Closed-form bounds for a C₁₃H₁₃ non-Kekulé triradical with one hexagon in the Hubbard model

The molecule is C₁₃H₁₃, with the SMILES [CH2]C(=CC=C)c1cc([CH2])cc([CH2])c1. Its 13 carbons, numbered in that order, have one π orbital each, and the 13 bonds are 1–2–3–4–5, 6–7–8–9, 10–11–12, 2–6, 6–13, 8–10 and 11–13. The Hamiltonian is H = −t Σ hᵢⱼ + U Σ nᵢ↑nᵢ↓, where hᵢⱼ = Σσ (c†ᵢσ cⱼσ + h.c.) hops along a bond. Here t = 1 and U = 8, so energies are in units of t.

We bracket E₀, the lowest energy of this finite lattice model with 13 π electrons, from the bond graph and its spectrum. Working figures are rounded, while bounds come from interval arithmetic.

Bounds are rounded outwards (lower ones down, upper ones up), and working figures to the nearest. Gaps and percentages come from the printed bounds.

The graph is bipartite, with the seven atoms 2, 4, 7, 9, 10, 12 and 13 on one sublattice and six on the other, so by Lieb's theorem the ground state has spin 1/2. Its adjacency matrix A has three zero eigenvalues, and the others are ±x, where y = x² solves y⁵ − 13y⁴ + 61y³ − 128y² + 118y − 36 = 0. So x = 2.3028, 1.8478, 1.4142, 1.3028 and 0.7654. Dropping the repulsion gives E₀ ≥ −2Σx ≥ −15.266.

At half filling the repulsion equals 4Σ(nᵢ − 1)². Shared equally among each atom's bonds, it leaves 13 dimers, whose lowest states are singlets at w/2 − √(w²/4 + 4), with w the mean of 8/degree over the two ends.

degrees | bonds | w | energy ≥
1 and 2 | 1 | 6 | −0.6056
1 and 3 | 3 | 16/3 | −0.6667
2 and 2 | 1 | 4 | −0.8285
2 and 3 | 7 | 10/3 | −0.9368
3 and 3 | 1 | 8/3 | −1.0704

These add up to −11.0622. Give each atom all of its repulsion and half of each hop. Its d neighbours act as one orbital with hopping √d/2, so that star's lowest energy is 2 − √(4 + d). With four of degree 1, five of degree 2 and four of degree 3, E₀ ≥ −4×0.2361 − 5×0.4495 − 4×0.6458 = −5.7751.

Langer and Mattis's bound splits H − 26 by spin, into two copies of Tσ + 2Σsᵢ(nᵢσ − ½), where Tσ is one spin's hopping and sᵢ = 2nᵢ,−σ − 1 = ±1 is conserved. With s the diagonal matrix of those signs, each is at least −½tr√(A² + 4 − 2(As + sA)). Changing sign on one sublattice reverses only the last term, so by concavity it can be dropped:
E₀ ≥ 26 − tr√(A² + 4) ≈ 26 − 2(3.0501 + 2.7229 + 2.4495 + 2.3869 + 2.1415) − 3×2 = −5.5018, and the certified bound is E₀ ≥ −5.502.

For upper bounds, let the two spins fill the negative levels of −A with opposite staggered potentials ±Δ. At Δ = 3.8, with ω = √(x² + Δ²), each eigenvalue ±x contributes −x²/ω to the hopping energy and Δ/ω to the total staggered moment.

x | eigenvalues | ω | x²/ω | Δ/ω
2.3028 | 2 | 4.4433 | 1.1935 | 0.8552
1.8478 | 2 | 4.2254 | 0.8081 | 0.8993
1.4142 | 2 | 4.0546 | 0.4933 | 0.9372
1.3028 | 2 | 4.0171 | 0.4225 | 0.9460
0.7654 | 2 | 3.8763 | 0.1511 | 0.9803
0.0000 | 3 | 3.8000 | 0.0000 | 1.0000

The hopping energy is −6.1370, and the moment per atom is m = 0.94123. Each atom's double occupancy is (1 − mᵢ²)/4, and uneven moments only lower the total, so this spin-density wave's repulsion is at most 26(1 − m²) ≈ 2.9662, and E₀ ≤ −3.170. A self-consistent unrestricted determinant reaches −3.184, with |n↑ − n↓| = 0.97 (1, 5, 9, 12), 0.94 (3, 4, 7, 10, 13) and 0.91 (2, 6, 8, 11) on the atoms in brackets.

A product of singlets puts the six-electron ground state on the hexagon {6, 7, 8, 10, 11, 13} (at most −2.0481) and the two-electron one on 2–3 and 4–5 (4 − √20 = −0.4721 each), and leaves one electron on each of atoms 1, 9 and 12. The other five bonds average to zero, so E₀ ≤ −2.992.

With the unrestricted determinant, −5.502 ≤ E₀ ≤ −3.184, a gap of 73% of that state's binding energy from separate atoms. Redoing the closed-form constructions at other U gives:

U | E₀ ≥ | ≤ spin-density wave | ≤ product of singlets | gap to the best of these
0.5 | −14.075 | −13.740 | −10.806 | 2.4%
1 | −12.998 | −12.254 | −9.724 | 6.1%
2 | −11.161 | −9.535 | −7.881 | 17%
4 | −8.491 | −5.921 | −5.325 | 43%
16 | −3.088 | −1.614 | −1.552 | 91%